The dipole moment μ_z of indole-5,6-quinone from energy bounds alone

Indole-5,6-quinone, C₈H₅NO₂, has the SMILES O=C1C=C2C=CNC2=CC1=O, whose order numbers its heavy atoms. It is held planar, with these (y, z) in Å: O1 (−1.39, 3.18), C2 (−0.80, 2.12), C3 (−1.49, 0.83), C4 (−0.76, −0.33), C5 (−1.13, −1.73), C6 (0.02, −2.45), N7 (1.13, −1.62), C8 (0.73, −0.29), C9 (1.47, 0.84), C10 (0.78, 2.13), O11 (1.36, 3.20). Hydrogens lie on the outer bisectors, with C–H = 1.09 Å and N–H = 1.01 Å. Ĥ is the Coulomb Hamiltonian of 6 of its 12 valence π electrons (70 electrons in all are frozen) in 8 orbitals: π₄² π₅² π₆² of Hartree–Fock (RHF) in 6-31G, and the 5 virtual π combinations closest to the STO-3G space. Its rounded integrals define a finite-basis problem, not the continuum one. Energies are in mEh, with totals counted from E(RHF) = −509.758 Eh. The Fock levels are π₄ −437 (32% on C4), π₅ −408, π₆ −298 (24% on C3), π₇ 59 (15% on O1), π₈ 214, π₉ 256 (31% on C2), π₁₀ 309 (27% on C5) and π₁₁ 425 (18% on C4). Percentages are uncertified weights of orbitals on atoms and, below, of vectors in excitations i → a of the RHF determinant (only the largest are listed).

ψ is the lowest of 1176 ¹A′ states (in Cs), and A is the dipole moment μ_z, Σqz over all charges q, about the centre of nuclear charge (in D). Operators are projected on these states. Enclose ⟨A⟩ in ψ from the concavity of the lowest energy of Ĥ + λA, using a sharp floor under the second level and these trial states, found anew at each λ in fixed orbitals: configuration interaction truncated by excitation rank. Bounds are rounded outwards. Widths are taken from the printed bounds; other table entries, intermediate steps and diagnostics use unrounded values.

As exceptions, the worked example's bounds on ⟨A⟩, its δ, each λ* and ratios quoted in the text come from the printed numbers. The Ritz bound U is rounded up, and Temple's L down.

Shell by shell, RHF gives −30.255 (frozen electrons) + 2×3.381 (π₄) + 2×4.112 (π₅) + 2×2.919 (π₆) ≈ −9.43. A's spectrum lies between A₋ = −75 and A₊ = 29. With ψ as a trial state, the lowest ¹A′ level of Ĥ + λ(A + 9.4) obeys E₀(λ) ≤ E₀(0) + λ(⟨A⟩ + 9.4). So ⟨A⟩ is enclosed by a Ritz bound U ≥ E₀(0) and Temple's L = E − σ²/(β − E) ≤ E₀(±λ), where E and σ are a trial state's mean energy and spread. β is the second level (at λ = 0, 88% π₆ → π₇) rounded down, and is proved by an untimed Cholesky factorization after lifting the lowest state. λ is in mEh per D.

CISDT (466 functions) has U = −53.8. At λ = 10, L = −71.72 − 48.142²/(38 + 71.72) ≈ −92.9, so ⟨A⟩ ≥ −9.4 + (−92.9 + 53.8)/10 ≈ −13.4. At λ = −10, L = −75.64 − 57.633²/(152 + 75.64) ≈ −90.3, so ⟨A⟩ ≤ −9.4 + (−53.8 + 90.3)/10 ≈ −5.7.
λ | E | σ | β | L | ⟨A⟩
−50 | −505.5 | 58.8 | −445 | −562.7 | ≤ 0.8
−20 | −128.5 | 53.2 | 60 | −143.5 | ≤ −4.9
−10 | −75.6 | 57.6 | 152 | −90.3 | ≤ −5.7
−5 | −60.5 | 58.1 | 159 | −75.9 | ≤ −4.9
−2 | −55.4 | 57.6 | 149 | −71.7 | ≤ −0.4
0 | −53.9 | 56.8 | 138 | −70.7 | –
2 | −53.9 | 55.7 | 123 | −71.4 | ≥ −18.2
5 | −57.0 | 53.4 | 96 | −75.7 | ≥ −13.8
10 | −71.7 | 48.1 | 38 | −92.9 | ≥ −13.4
20 | −149.8 | 39.8 | −112 | −191.8 | ≥ −16.3
50 | −893.6 | 121 | −850 | −1227.4 | ≥ −32.9

Summed over excited states, the uncertified curvature −E₀″(0) is χ = 2×1.69²/248 (31% π₆² → π₇²) + 2×2.15²/317 (51% π₆ → π₈) + 2×6.01²/355 (31% π₄ → π₇) + 2×3.23²/364 (61% π₆ → π₉) + … ≈ 0.383. If the uncertainty δ = U − L(0) = 16.9 and χ stayed constant, ±λ would give a width of 2δ/λ + χλ, which is least, 7.2, at λ* = √(33.8/0.383) ≈ 9.4. Of the actual 7.7, rounding aside, about 52% comes from curvature, 42% from the errors of L and the rest from the error of U.

For each trial space, trying round λ in a range set by λ*, the excitation gap and A's spread, and with the width in units of 0.479, the distance from RHF's −9.430 to the uncertified true −8.951:
trial | dimension | ms each | δ | λ* | best λ tried | lower | upper | width
RHF | 1 | <0.1 | 310 | 40 | 5, −10 | A₋ | 25 | 210
CISD | 136 | 0.9 | 20 | 10 | 5, −10 | −16 | −4 | 25
CISDT | 466 | 9 | 17 | 9.4 | ±10 | −13.4 | −5.7 | 16
CISDTQ | 901 | 55 | 0.34 | 1.3 | ±1 | −9.6 | −8.4 | 2.5
CISDTQ5 | 1126 | 110 | 0.25 | 1.1 | ±1 | −9.40 | −8.51 | 1.9

From CISDT to CISDTQ5, δ shrinks 68-fold and the width 8.7-fold. The RHF value, −9.43003, is first excluded by CISDTQ5, and that proves that correlation in this space raises ⟨A⟩ by 0.03 to 0.93 D. ⟨A⟩ is negative, as CISD is the first to prove. Of the uncertified shift, 0.479, changes of occupation (chiefly π₄ −0.038, π₅ −0.048, π₆ −0.080, π₇ +0.070 and π₈ +0.033) supply −0.640. The other 1.119 is off-diagonal, A_pq times the density matrix, with its largest terms from π₇–π₈ (2×6.08×0.0280 ≈ 0.34), π₈–π₁₀ (2×7.50×0.0124 ≈ 0.19) and π₄–π₆ (2×4.47×0.0152 ≈ 0.14).